HeH²⁺ in a hard spheroid

Let r₁ and r₂ be the distances from z = −0.5 and z = 0.5 on the axis. An electron is kept to r₁ + r₂ < 2, with ψ = 0 on the boundary and H = −½∇² − 1/r₁ − 2/r₂, in atomic units. Enclose E, the lowest level with L_z = 0, in the 3D continuum.

Bounds are rounded outwards (lower ones down, upper ones up), as are the least and greatest ratios before they are added. Gaps come from the printed numbers.

Removing the wall and merging the charges gives E ≥ −9/2.

With ξ, η = (r₁ ± r₂) and ψ = f(ξ)g(η), 2r₁r₂(H − ε)ψ/ψ = α(ξ) + β(η), where
  αf = (1 − ξ²)f″ − 2ξf′ − (½εξ² + 3ξ)f,
  βg = (η² − 1)g″ + 2ηg′ + (½εη² − η)g.
For positive f and g that vanish at the wall, min α + min β ≥ 0 proves E ≥ ε, and max α + max β ≤ 0 proves E ≤ ε, since (H − ε)ψ/ψ then has one sign (Barta). Put ξ = 1 + t in f and η = 1 − 2t in g, with derivatives in t from now on. When a quotient's numerator and denominator are expanded in t^j(1 − t)^(n − j), it is a weighted mean of the ratios of their coefficients.

At ε = −0.3:
  αf = −(2t + t²)f″ − (2 + 2t)f′ − (2.85 + 2.7t − 0.15t²)f, and a finite α needs f″(1) = −(4/3)f′(1),
  f = (1 − t)(11 − 6t + t²) = 11 − 17t + 7t² − t³,
  α = (2.65 − 0.6t + 3t² − 3.6t³ + 0.15t⁴)/(11 − 6t + t²),
  with ratios 2.65/11 ≈ 0.24091, 10/38 ≈ 0.26316, 17.1/49 ≈ 0.34898, 11.2/28 ≈ 0.40000, 1.6/6 ≈ 0.26667.
  βg = −(t − t²)g″ − (1 − 2t)g′ − (1.15 − 2.6t + 0.6t²)g,
  g = 13 − 12t + 5t² − t³,
  β = (−2.95 + 3.6t − 5.75t² + 9.35t³ − 5.6t⁴ + 0.6t⁵)/(13 − 12t + 5t² − t³),
  with ratios −2.95/13 ≈ −0.22692, −11.15/53 ≈ −0.21038, −20.85/87 ≈ −0.23966, −15.8/72 ≈ −0.21944, −4.5/30 ≈ −0.15000, −0.75/5 ≈ −0.15000.
Since 0.2409 − 0.2397 > 0, E ≥ −0.3.

At ε = −0.1:
  αf = −(2t + t²)f″ − (2 + 2t)f′ − (2.95 + 2.9t − 0.05t²)f,
  f = (1 − t)(11 − 6t + t²) = 11 − 17t + 7t² − t³,
  α = (1.55 − 2.2t + 3t² − 3.2t³ + 0.05t⁴)/(11 − 6t + t²),
  with ratios 1.55/11 ≈ 0.1409, 4/38 ≈ 0.1053, 5.7/49 ≈ 0.1163, 2.4/28 ≈ 0.0857, −0.8/6 ≈ −0.1333.
  βg = −(t − t²)g″ − (1 − 2t)g′ − (1.05 − 2.2t + 0.2t²)g,
  g = 19 − 17t + 6t² − t³,
  β = (−2.95 + 1.65t − 2.5t² + 5.65t³ − 3.4t⁴ + 0.2t⁵)/(19 − 17t + 6t² − t³),
  with ratios −2.95/19 ≈ −0.1553, −13.1/78 ≈ −0.1679, −25.4/128 ≈ −0.1984, −21.45/105 ≈ −0.2043, −7.75/43 ≈ −0.1802, −1.35/7 ≈ −0.1929.
Since 0.141 − 0.155 < 0, E ≤ −0.1.

Polynomials fitted to flatten α and β do better, and are checked exactly. Numerical solutions guide the fits and each ε. The ranges are taken at ε ≈ E, and gaps are relative to the free level's binding 2 for charge 2. Degree 2 gave no enclosure.
degree | range of α | range of β | lower | upper | relative gap | seconds
3 | 0.077 | 0.0056 | −0.32 | −0.12 | 0.10 | 0.2
4 | 0.017 | 2.9e-4 | −0.209 | −0.174 | 0.018 | 0.2
6 | 3.1e-4 | 3.8e-7 | −0.19791 | −0.19734 | 2.9e-4 | 0.1
8 | 3.3e-6 | 2.4e-10 | −0.1976618 | −0.1976556 | 3.1e-6 | 0.2
11 | 4.0e-9 | 2.2e-15 | −0.1976588417 | −0.1976588343 | 3.7e-9 | 0.2
α and β approach the separation constants 0.1939 and −0.1939 (uncertified).

Varying the wall's ξ:
wall's ξ | lower | upper
1.7 | 2.6530 | 2.6531
2 | −0.1977 | −0.1976
2.4 | −1.7856 | −1.7855
2.8 | −2.4500 | −2.4499